A band-filling lower bound for the Kondo lattice model on the square lattice of columnar dimers at n = 1

Spin-½ electrons move on an infinite two-dimensional lattice with sites A and B in each cell. Each site i also has a localized spin ½, labelled i′. Each cell's bonds, with the far end's cell offset in brackets, are of three types:
  α (dimers): A–B, with t = 1
  β (between dimers): B–A(1,0), with t = 0.8
  γ (between dimers): A–A(0,1), B–B(0,1), with t = 0.8
Each site has four bonds.

  H = −Σ_bonds t T_ij + Σ_sites J_K S_i·S_i′,

with T_ij = Σ_σ (c†_iσ c_jσ + h.c.), n_i = n_i↑ + n_i↓ and S_i the spin at i. Here J_K = 2. There is n = 1 electron per site, and e is the ground-state energy per site. How well does Pauli's principle for composite fermions bound e?

Bounds are rounded outwards (lower ones down, upper ones up). Gaps and percentages come from the printed numbers.

All sites are equivalent, so a ground state averaged over lattice symmetries and spin rotations has ⟨n_iσ⟩ = 1/2. Let F_i = (S_i′·σ)c_i, with σ the Pauli matrices, and y = S_i·S_i′. Summed over spin, c†F = 2y and F†F = (3/4)n_i − 2y. The mean anticommutators are 1 for c and 3/4 − 2⟨y⟩ for F, with no cross term, and ⟨y⟩ ≥ −3/4 makes the latter at most 9/4. For any μ and λ, H − (μ − 3λ/4)N is a quadratic form in (c, F), and each level ε of the hopping matrix gives it the block [[ε − μ, 0.5 + λ/2], [0.5 + λ/2, λ]]. Since 0 ≤ A†A ≤ {A, A†} for any sum A of these operators, the matching block of occupations lies between 0 and diag(1, 9/4). Its least energy f is the sum of the negative eigenvalues of that diagonal matrix times the form's block. They solve E² − τE + D = 0, with τ the product's trace and D its determinant. With both spins,
  e ≥ μ − 0.75λ + 2 avg f(ε),
where avg is the mean over the levels.

At wave vector k the levels solve ε² + (3.2 cos k₂)ε − 0.36 − 1.6 cos k₁ + 1.28 cos 2k₂ = 0. Let w sum the products of t over the walks of j steps from A to each site. By j:
    1: 1 on B; 0.8 on B(−1,0), A(0,−1), A(0,1). Σw² = 2.92.
    2: 2.92 on A; 1.6 on B(0,−1), B(0,1); 1.28 on B(−1,−1), B(−1,1); 0.8 on A(−1,0), A(1,0); 0.64 on A(0,−2), A(0,2). Σw² = 19.0224.
    3: 6.12 on B; 5.472 on A(0,−1), A(0,1); 5.184 on B(−1,0); 1.92 on A(−1,−1), A(−1,1), B(0,−2), B(0,2), A(1,−1), A(1,1); 1.536 on B(−1,−2), B(−1,2); 0.8 on B(1,0); 0.64 on B(−2,0); 0.512 on A(0,−3), A(0,3). Σw² ≈ 152.62.
    4: 19.0224 on A; 13.44 on B(0,−1), B(0,1); 11.6736 on B(−1,−1), B(−1,1); 8.768 on A(−1,0), A(1,0); 7.936 on A(0,−2), A(0,2); 3.072 on 4 sites; 2.56 on B(1,−1), B(1,1); 2.048 on 4 sites; 1.6384 on B(−1,−3), B(−1,3); 0.64 on A(−2,0), A(2,0); 0.4096 on A(0,−4), A(0,4). Σw² ≈ 1349.5.
The moment M_j = avg ε^j is (−1)^j w at the start, and M_2j = Σw². So M_2 = 2.92, M_4 = 19.0224, M_6 ≈ 152.62 and M_8 ≈ 1349.5, and odd ones vanish. Numbers marked ≈ are rounded from exact fractions, which the later steps use.

A site's |t| add up to 3.4, so x = ε/3.4 lies in [−1, 1], and any polynomial p(x) ≤ f there gives a bound. It suffices that p ≤ 0, p ≤ τ and p² − τp + D ≥ 0, which exact root isolation confirms. The mean of x^j is M_j/3.4^j, shown rounded where it is long.
  μ = −0.3, λ = 0.1: τ = ε + 0.525, D = 0.225ε − 0.613125, p = −1.216x² + 1.646x − 0.619, and −0.375 + 2(−0.619 − 1.216 × 73/289) gives e ≥ −2.2274.
  μ = −0.3, λ = 0.1: τ = ε + 0.525, D = 0.225ε − 0.613125, p = 0.433x⁴ + 0.009x³ − 1.502x² + 1.638x − 0.579, and −0.375 + 2(−0.579 − 1.502 × 73/289 + 0.433 × 0.14235) gives e ≥ −2.1686.
  μ = −0.2, λ = 0.1: τ = ε + 0.425, D = 0.225ε − 0.635625, p = −0.509x⁶ − 0.035x⁵ + 1.083x⁴ + 0.008x³ − 1.679x² + 1.722x − 0.616, and −0.275 + 2(−0.616 − 1.679 × 73/289 + 1.083 × 0.14235 − 0.509 × 0.098799) gives e ≥ −2.1475.
For the last, with each entry rounded from its exact value:
ε | τ | D | roots | f | p
−3.4 | −2.975 | −1.401 | −3.388, 0.413 | −3.388 | −3.416
−2.55 | −2.125 | −1.209 | −2.592, 0.467 | −2.592 | −2.595
−1.7 | −1.275 | −1.018 | −1.831, 0.556 | −1.831 | −1.837
−0.85 | −0.425 | −0.827 | −1.146, 0.721 | −1.146 | −1.147
0 | 0.425 | −0.636 | −0.613, 1.038 | −0.613 | −0.616
0.85 | 1.275 | −0.444 | −0.285, 1.560 | −0.285 | −0.286
1.7 | 2.125 | −0.253 | −0.113, 2.238 | −0.113 | −0.115
2.55 | 2.975 | −0.062 | −0.021, 2.996 | −0.021 | −0.022
3.4 | 3.825 | 0.129 | 0.034, 3.791 | 0 | −0.026

Upper bounds come from trial states. Uncorrelated sites, filled at random so as to minimize just the on-site terms, have energy −1.5. A Fermi sea among frozen local spins (hardly any net spin) gives e ≤ −1.5395. Separate strips holding 3/4 of the bonds, in matrix-product states of bond dimension 120, give e ≤ −1.8752. A gap is the distance from a lower bound to −1.8752, relative to the energy −1.5 + 1.8752 = 0.3752 gained over the uncorrelated sites.

Higher degrees use longer walks:
highest degree allowed | μ | λ | lower bound | gap | seconds
2 | −0.3 | 0.1 | −2.2274 | 94% | 0.2
4 | −0.3 | 0.1 | −2.1686 | 78% | 0.2
6 | −0.2 | 0.1 | −2.1475 | 73% | 0.2
8 | −0.22 | 0.11 | −2.1422 | 71% | 0.2
12 | −0.21 | 0.11 | −2.1411 | 71% | 0.3
16 | −0.21 | 0.11 | −2.1407 | 71% | 0.4
24 | −0.22 | 0.11 | −2.1405 | 71% | 0.8

Bounding the two parts of H separately gives −1.4029 for the free band (at degree 24) and −1.5 for the on-site term, or −2.9029 together, a gap of 274%. The table's last row closes 74% of that. With λ = 0, which leaves out the identity for F†F, degree 24 gives −2.1748 in place of −2.1405.

Anderson's bound instead spreads one cell of H over equivalent terms of an operator h on the sites A00 B00 B01 A10, numbered from 1, and takes its lowest level over all particle numbers. Sites are named by position, so B10 is site B of cell (1,0). The best weights round to
  h = −T_12 − 0.8 T_24 − 1.6 T_23 + 3.98 S_2·S_2′ + 0.02 S_3·S_3′.
With 0, 1, 2, … electrons the lowest levels are about 0.00, −4.03, −4.691, −4.693, −4.693, −4.693, −4.691, −4.03, 0.00. The proved minimum gives e ≥ −4.6934/2 = −2.3467.
Below, J_K varies, and new upper bounds are from mean-field states or uncorrelated sites.
J_K | separate parts | degree 24 | cluster | upper bound
0.5 | −1.7779 | −1.4798 | −2.0624 | −1.4059
1 | −2.1529 | −1.6549 | −2.1086 | −1.4391
2 | −2.9029 | −2.1405 | −2.3467 | −1.8752
4 | −4.4029 | −3.3727 | −3.3857 | −3.0000
8 | −7.4029 | −6.1852 | −6.1792 | −6.0000
The cluster beats the degree-24 bound at J_K = 8.

Result: −2.1405 ≤ e ≤ −1.8752, a gap of 71%. The lower bound comes from band filling at degree 24, by a separate certificate that is not shown. The best mean-field energy found, −1.5395, is too high by 0.3357 to 0.6010.